Order of two Bloch levels at Γ in a rectangular lattice with plane group p2gg

A particle in the infinite continuum has H = −∇² + V, with

V = −0.8 C₁ + 0.6 C₂ − 0.3 C₃
C₁ = cos x cos y
C₂ = sin 2x sin y
C₃ = cos 2y

The coordinates are the phases bᵢ·r of the cell's reciprocal basis, so ∇² = ∂x² + 2∂y², with energies in units of ħ²b₁²/2m. Reciprocal vectors G = (h, j) have integer entries, and |G|² = h² + 2j².

At Bloch vector k = (0, 0), sector A is even under (x, y) → (−x, −y), and odd under (−x + π, y + π). Sector B is even under (−x + π, y + π), and odd under (−x, −y). Bound their lowest levels, E_A and E_B, and Δ = E_B − E_A.

Bounds are rounded outwards (lower ones down, upper ones up). Percentages and bounds on Δ come from the printed numbers.

Term by term V ≥ −(0.8×1 + 0.6×1 + 0.3×1) = −1.7, and subdividing the cell proves V ≥ v = −1.11.

Sector A has symmetrized waves of kinetic energy 1, 2, 3, …, of which eight are needed.

function | kinetic energy t | mean square
f₁ = cos x | 1 | 1/2
f₂ = cos y | 2 | 1/2
f₃ = sin x sin y | 3 | 1/4
f₄ = cos 2x cos y | 6 | 1/4
f₅ = cos x cos 2y | 9 | 1/4
f₆ = sin 3x sin y | 11 | 1/4
f₇ = sin 2x sin 2y | 12 | 1/4
f₈ = cos 3y | 18 | 1/2

C₁f₁ = (1/2) f₂ + (1/2) f₄
C₂f₁ = (1/2) f₃ + (1/2) f₆
C₃f₁ = f₅
Vf₁ = −0.4 f₂ + 0.3 f₃ − 0.4 f₄ − 0.3 f₅ + 0.3 f₆
C₁f₂ = (1/2) f₁ + (1/2) f₅
C₂f₂ = (1/2) f₇
C₃f₂ = (1/2) f₂ + (1/2) f₈
Vf₂ = −0.4 f₁ − 0.15 f₂ − 0.4 f₅ + 0.3 f₇ − 0.15 f₈

So f₁ has energy θ = 1, and squared couplings (after normalization) w₂ = 0.4² = 0.16, w₃ = 0.3²/2 = 0.045, w₄ = 0.4²/2 = 0.08, w₅ = 0.3²/2 = 0.045 and w₆ = 0.3²/2 = 0.045. Orthogonal to f₁ and f₂, H ≥ t + v ≥ 3 − 1.11 = 1.89. So E = 0.771 is a lower bound if the Schur complement of H − E on f₁ and f₂ is nonnegative. Each other function lowers that by at most the product of its couplings over t + v − E, which leaves 1/2 × [[a, b], [b, c]], with
a = 0.229 − 0.045/1.119 − 0.08/4.119 − 0.045/7.119 − 0.045/9.119 ≥ 0.1581
c = 1.079 − 0.08/7.119 − 0.045/10.119 − 0.0225/16.119 ≥ 1.0619
|b| = |−0.4 − 0.06/7.119| ≤ 0.4085
As a > 0 and ac ≥ b², E_A ≥ 0.771. From above, f₁ + u f₂ has energy (1 − 0.8 u + 1.85 u²)/(1 + u²), and u = 0.4 gives E_A ≤ 0.842.

Sector B starts at t = 1, 3, 6, …, of which ten are needed.

function | t | mean square
g₁ = sin x | 1 | 1/2
g₂ = cos x sin y | 3 | 1/4
g₃ = sin 2x cos y | 6 | 1/4
g₄ = sin 2y | 8 | 1/2
g₅ = sin 3x | 9 | 1/2
g₆ = sin x cos 2y | 9 | 1/4
g₇ = cos 3x sin y | 11 | 1/4
g₈ = cos 2x sin 2y | 12 | 1/4
g₉ = sin 3x cos 2y | 17 | 1/4
g₁₀ = cos x sin 3y | 19 | 1/4

C₁g₁ = (1/2) g₃
C₂g₁ = (1/2) g₂ − (1/2) g₇
C₃g₁ = g₆
Vg₁ = 0.3 g₂ − 0.4 g₃ − 0.3 g₆ − 0.3 g₇
C₁g₂ = (1/4) g₄ + (1/4) g₈
C₂g₂ = (1/4) g₁ + (1/4) g₅ − (1/4) g₆ − (1/4) g₉
C₃g₂ = −(1/2) g₂ + (1/2) g₁₀
Vg₂ = 0.15 g₁ + 0.15 g₂ − 0.2 g₄ + 0.15 g₅ − 0.15 g₆ − 0.2 g₈ − 0.15 g₉ − 0.15 g₁₀

Here θ = 1, and w₂ = 0.3²/2 = 0.045, w₃ = 0.4²/2 = 0.08, w₆ = 0.3²/2 = 0.045 and w₇ = 0.3²/2 = 0.045. Keeping g₁ and g₂, with E = 0.9483 below 6 − 1.11:
a = 0.0517 − 0.08/3.9417 − 0.045/6.9417 − 0.045/8.9417 ≥ 0.01988
c = 1.10085 − 0.04/5.9417 − 0.03375/6.9417 − 0.02/9.9417 − 0.01125/14.9417 − 0.01125/16.9417 ≥ 1.08582
|b| = |0.15 − 0.0225/6.9417| ≤ 0.14676
As a > 0 and ac ≥ b², E_B ≥ 0.9483. From above, g₁ + u g₂ has energy (1 + 0.3 u + 1.575 u²)/(1 + 0.5 u²), and u = −0.14 gives E_B ≤ 0.9793.

So far 0.1063 ≤ Δ ≤ 0.2083, which already puts A lower. Now let P project on a sector's n functions of least kinetic energy, listed above or not. Ritz's upper bound ignores the rest. Schur's lower bound keeps the couplings to them, but lowers V to −1.11 among them. Aronszajn's lowers W = V + 1.11 ≥ 0 to WP(PWP)⁻¹PW, and also bounds the second level, which Temple's inequality needs.

sector | n | Ritz (upper) | Schur | Aronszajn | Temple | (upper − best lower)/splitting | time
A | 1 | 1.00 | 0.51 | 0.60 | −0.15 | 254% | 3 ms
A | 3 | 0.825 | 0.790 | 0.792 | 0.650 | 21% | 3 ms
A | 7 | 0.7967 | 0.7953 | 0.7953 | 0.7842 | 0.89% | 3 ms
A | 17 | 0.7954948 | 0.7954929 | 0.7954929 | 0.7954473 | 0.0012% | 3 ms
B | 1 | 1.000 | 0.921 | 0.926 | 0.778 | 47% | 2 ms
B | 3 | 0.964 | 0.951 | 0.951 | 0.920 | 8.3% | 2 ms
B | 7 | 0.953085 | 0.953019 | 0.953019 | 0.952608 | 0.042% | 3 ms
B | 16 | 0.95302431 | 0.95302350 | 0.95302350 | 0.95301289 | 0.00051% | 3 ms

Hence 0.15752870 ≤ Δ ≤ 0.15753141, and A is lower. Among all the levels at this k (uncertified), E_A is band 2 and E_B is band 3.

First-order perturbation theory gives Δ = 0, missing the splitting. Second order gives 1 − 0.16/1 − 0.045/2 − 0.08/5 − 0.045/8 − 0.045/10 ≈ 0.7914 for A, which is provably too low, by about 2.6% of |Δ|. For B it gives 1 − 0.045/2 − 0.08/5 − 0.045/8 − 0.045/10 ≈ 0.9514, which is provably too low, by about 1.0% of |Δ|.

Against E_B ≈ 0.95302353 (from a more precise calculation), at n = 7 the Ritz value, 0.95308453, is 0.00006100 too high and the Schur bound, 0.95301926, is 0.00000427 too low. The omitted part of the state has mean kinetic energy 17 and mean potential −0.1 (uncertified), where the bound assumes −1.11. Giving every omitted function the least of their kinetic energies, 12, makes the Schur bound 0.95297983, which multiplies its error by 10. Using the floor −1.7 instead makes the Schur bound 0.95301644, which multiplies its error by 1.7.